Heisenberg chain of four spins with a uniform cavity mode

With Pauli matrices X, Y, Z, and no cut-off on the quanta, whose energy is the unit,
H = h + a†a + gV(a + a†), g = 0.6,
h = X₁ + X₂ + X₃ + X₄ + 0.25(X₁X₂ + Y₁Y₂ + Z₁Z₂ + X₂X₃ + Y₂Y₃ + Z₂Z₃ + X₃X₄ + Y₃Y₄ + Z₃Z₄),
V = Z₁ + Z₂ + Z₃ + Z₄.
Enclose the lowest energy E.

Bounds, which may include a small safety margin, are rounded outwards (lower ones down, upper ones up). Gaps come from the printed numbers.

h has the lowest level −3.250. With |A|² = A†A, dropping |a + gV|² leaves h − 0.36V² ≥ −6.103, where
V² = 4 + 2(Z₁Z₂ + Z₁Z₃ + Z₁Z₄ + Z₂Z₃ + Z₂Z₄ + Z₃Z₄).
The bound ignores the commutators
C = [h, V] = −2i(Y₁ + Y₂ + Y₃ + Y₄),
D = [V, C] = −4(X₁ + X₂ + X₃ + X₄),
C†C = 16 + 8(Y₁Y₂ + Y₁Y₃ + Y₁Y₄ + Y₂Y₃ + Y₂Y₄ + Y₃Y₄).

Eigenstates have ⟨[H, Va]⟩ = ⟨(C − V)a − gV²⟩ = 0. Adding cg times this and its adjoint turns the square into |a + g(1 − c)V − gcC|², and leaves h − g²[(1 + c²)V² − c(1 − c)D + c²C†C]. Its lowest level, a lower bound on E for any c, is at least −6.013 at c = 0.03, −5.966 at 0.05, −5.897 at 0.1, −5.900 at 0.15 and −6.016 at 0.2 (near the best of eleven values tried, 10 ms in all). For c = 0.1 the operator is
h − 0.3636V² + 0.0324D − 0.0036C†C = −1.512 + 0.8704(X₁ + X₂ + X₃ + X₄) + 0.25(X₁X₂ + X₂X₃ + X₃X₄) + 0.2212(Y₁Y₂ + Y₂Y₃ + Y₃Y₄) − 0.4772(Z₁Z₂ + Z₂Z₃ + Z₃Z₄) − 0.0288(Y₁Y₃ + Y₁Y₄ + Y₂Y₄) − 0.7272(Z₁Z₃ + Z₁Z₄ + Z₂Z₄).

The adiabatic bound works with the coordinate q = (a + a†)/2 instead. The zero-point energy of an oscillator of frequency κ gives a†a ≥ (1 − κ²)q² − (1 − κ)/2, and what is left can be minimized at each q. The lowest level of h + 1.2qV is concave in q, so it lies above its chords, and its slope is at most 4.8 in size. At q = 0, ±0.4, …, ±2.8 it is at least −3.251, −3.687, −4.795, −6.263, −7.91, −9.651, −11.445, −13.273. With κ = 0.05 the worst piece is −0.681 − 4.485q + 0.9975q² − 0.475, at q ≈ 2.248, so E ≥ −6.198. A finer and wider grid gives −6.193 at κ = 0.05, and a coherent state at q = 2.3 gives E ≤ −5.702.

Ritz gives −3.734 with 1 quantum, −4.131 with 2, −4.867 with 4, −5.575 with 8 and −5.73411 with 16. From below, E ≥ x if every 16×16 pivot Fₙ = h + n − x − (n + 1)g²VFₙ₊₁⁻¹V is positive, where a completed square shows Fₙ ≥ n/2 for large n. With that and Ritz at 38 quanta, E is in [−5.7343882, −5.7343881] (50 ms). Relative to the shift from h's level (≈ 2.48) the gaps are 15% (square), 6.6% (commutator) and 18% (adiabatic).

uncertified means | h | V² | D | C†C
lowest level at c = 0 | −1.60 | 12.51 | 9.40 | 6.64
at c = 0.1 | −1.21 | 13.52 | 7.82 | 8.26
Ritz state, with ⟨a†a⟩ ≈ 5.0 | −0.70 | 14.36 | 5.81 | 15.97

As g varies, with the lower bounds on the left:
g | square | commutator (c) | adiabatic (κ) | E | coherent state
0.15 | −3.344 | −3.303 (0.25) | −3.301 (0.9) | [−3.282, −3.281] | −3.249
0.3 | −3.669 | −3.499 (0.25) | −3.478 (0.55) | [−3.402, −3.401] | −3.249
0.45 | −4.434 | −4.116 (0.25) | −4.196 (0.1) | [−3.871, −3.870] | −3.724
0.6 | −6.103 | −5.897 (0.1) | −6.193 (0.05) | [−5.735, −5.734] | −5.702
0.9 | −12.643 | −12.576 (0.05) | −13.019 (0) | [−12.525, −12.524] | −12.515
1.2 | −22.526 | −22.493 (0.02) | −22.964 (0) | [−22.466, −22.465] | −22.462